Band minimum with anisotropic spin–orbit coupling, in a centred rectangular lattice with plane group c2mm

A spin-½ particle in the infinite plane has H = p² + 0.3 p₁σy − 0.15 p₂σx + V, where p₁ and p₂ are the components of −i∇ along ∇x and across it (on the side of ∇y), and

V = −C₁ + 0.5 C₂
C₁ = cos x cos y
C₂ = cos 2x

The coordinates are the phases bᵢ·r of the conventional cell's reciprocal basis, so ∇² = ∂x² + 0.75∂y², with energies in units of ħ²b₁²/2m. Reciprocal vectors G = (h, j) have integer entries with h + j even, and |G|² = h² + 0.75j². Bound its least energy E₁ over all Bloch vectors.

Bounds are rounded outwards (lower ones down, upper ones up), and squared distances are rounded up. Percentages come from the printed numbers.

Term by term V ≥ −(1×1 + 0.5×1) = −1.5, and subdividing the cell proves V ≥ v = −0.751. First bound E₀, the least energy of p² + V, whose eigenfunction is positive and so fully symmetric.

function | t = p² | mean square
f₁ = 1 | 0 | 1
f₂ = cos x cos y | 1.75 | 1/4
f₃ = cos 2y | 3 | 1/2
f₄ = cos 2x | 4 | 1/2
f₅ = cos 2x cos 2y | 7 | 1/4
f₆ = cos 3x cos y | 9.75 | 1/4

C₁f₁ = f₂
C₂f₁ = f₄
Vf₁ = −f₂ + 0.5 f₄
C₁f₂ = (1/4) f₁ + (1/4) f₃ + (1/4) f₄ + (1/4) f₅
C₂f₂ = (1/2) f₂ + (1/2) f₆
Vf₂ = −0.25 f₁ + 0.25 f₂ − 0.25 f₃ − 0.25 f₄ − 0.25 f₅ + 0.25 f₆

Orthogonal to f₁ and f₂, p² + V ≥ t + v ≥ 3 − 0.751 = 2.249. So E = −0.143 is a lower bound if the Schur complement of p² + V − E on f₁ and f₂ is nonnegative. Each other function lowers that by at most the product of its couplings over t + v − E, which leaves [[a, b], [b, c]], with
a = 0.143 − 0.125/3.392 ≥ 0.1061
c = 0.53575 − 0.03125/2.392 − 0.03125/3.392 − 0.015625/6.392 − 0.015625/9.142 ≥ 0.5093
|b| = |−0.25 + 0.0625/3.392| ≤ 0.2316
As a > 0 and ac ≥ b², E₀ ≥ −0.143. From above, f₁ + u f₂ has energy (−0.5 u + 0.5 u²)/(1 + 0.25 u²), and u = 0.47 gives E₀ ≤ −0.118. More functions give −0.13792 ≤ E₀ ≤ −0.13791.

Without V the least energy is min [p² − 0.3 |p|] = −0.0225, so E₁ ≥ −0.7735. Multiplying the minimizing spinor plane wave by that eigenfunction gives E₁ ≤ E₀ − 0.0225 ≤ −0.1604. Completing squares, H = (p₁ + 0.15σy)² + (p₂ − 0.075σx)² − 0.028125 + V. A gauge field, even a matrix one, can't bring the kinetic energy below that of the spinor's modulus, so this diamagnetic inequality gives E₁ ≥ E₀ − 0.028125 ≥ −0.1661. Or give a share s of p² to the spin terms and the rest to V, and add the two parts' least energies. These rows include the best of s = 0.1, 0.2, …, 0.9:

s | spin part ≥ | lattice part ≥ | E₁ ≥
0.1 | −0.2250 | −0.1494 | −0.3744
0.3 | −0.0750 | −0.1790 | −0.2540
0.5 | −0.0450 | −0.2223 | −0.2673

V's symmetries, with the spin turned to match, and time reversal leave 1/4 of the zone, a quadrilateral with corners Γ = (0, 0), (0, 1), (7/8, 0) and (1/8, 1). Keep 82 spinor waves, and use H ≥ p² − 0.3 |p| − 0.751 on the rest, with |p| ≥ |G| − max |k|, in a Schur complement at energy 0.8, to get a lower matrix. Cut the domain into cells, and let μ be the lower matrix's least eigenvalue at k, which is at most the lowest band there. For any point c, μ − |k − c|² is concave in k, so its least value at the corners bounds the whole cell. With rounded entries, eight triangles give E₁ ≥ −0.1710:

corners | μ there | c | squared distance to c | least difference
Γ, (0, 1/2), (1/16, 1/2) | −0.1414, −0.0325, −0.0312 | (0.01, 0.11) | 0.0092, 0.1142, 0.1169 | −0.1506
Γ, (7/16, 0), (1/4, 1/4) | −0.1414, −0.0904, −0.1158 | (0.16, 0.01) | 0.0257, 0.0771, 0.0513 | −0.1675
Γ, (1/2, 1/2), (1/16, 1/2) | −0.1414, 0.0719, −0.0312 | (0.13, 0.13) | 0.0296, 0.2396, 0.1073 | −0.1710
(0, 1/2), (0, 1), (1/16, 1/2) | −0.0325, 0.3145, −0.0312 | (0.02, 0.5) | 0.0004, 0.1879, 0.0019 | −0.0331
(1/16, 1/2), (0, 1), (1/8, 1) | −0.0312, 0.3145, 0.2306 | (1/16, 1/2) | 0, 0.1915, 0.1915 | −0.0312
(1/16, 1/2), (1/2, 1/2), (1/8, 1) | −0.0312, 0.0719, 0.2306 | (0.16, 0.5) | 0.0096, 0.1156, 0.1888 | −0.0437
(1/4, 1/4), (7/16, 0), (1/2, 1/2) | −0.1158, −0.0904, 0.0719 | (0.31, 0.16) | 0.0097, 0.0355, 0.1228 | −0.1259
(7/16, 0), (7/8, 0), (1/2, 1/2) | −0.0904, 0.2306, 0.0719 | (0.44, 0.04) | 0.0013, 0.1905, 0.1623 | −0.0917

Ritz's value at about (0.150, 0), found by the bisection below, gives E₁ ≤ −0.160878. The slack is the distance to the best upper bound, as a share of E₀ − E₁ ≈ 0.0230. Now bisect the worst cell repeatedly, each half keeping its parent's bound if that is better. Here the corner values and distances aren't rounded.

method | E₁ ≥ | slack | time
diamagnetic | −0.1661 | 23% | –
sharing, s = 0.3 | −0.2540 | 405% | –
two triangles | −0.2299 | 300% | 8 ms
eight triangles | −0.1701 | 40% | 45 ms
30 triangles | −0.160880 | 0.0087% | 0.2 s

So −0.160880 ≤ E₁ ≤ −0.160878. At Γ the band is at least −0.1414, so the minimum isn't there. The spin terms gain between 1.02 and 1.03 times what they do without V. At other couplings:

spin–orbit terms times | E₀ − E₁ | without V | a near-best k
0.5 | [0.0057, 0.0058] | 0.0056 | (0.08, 0)
1 | [0.0229, 0.0230] | 0.0225 | (0.15, 0)
1.5 | [0.0517, 0.0518] | 0.0506 | (0.23, 0.0002)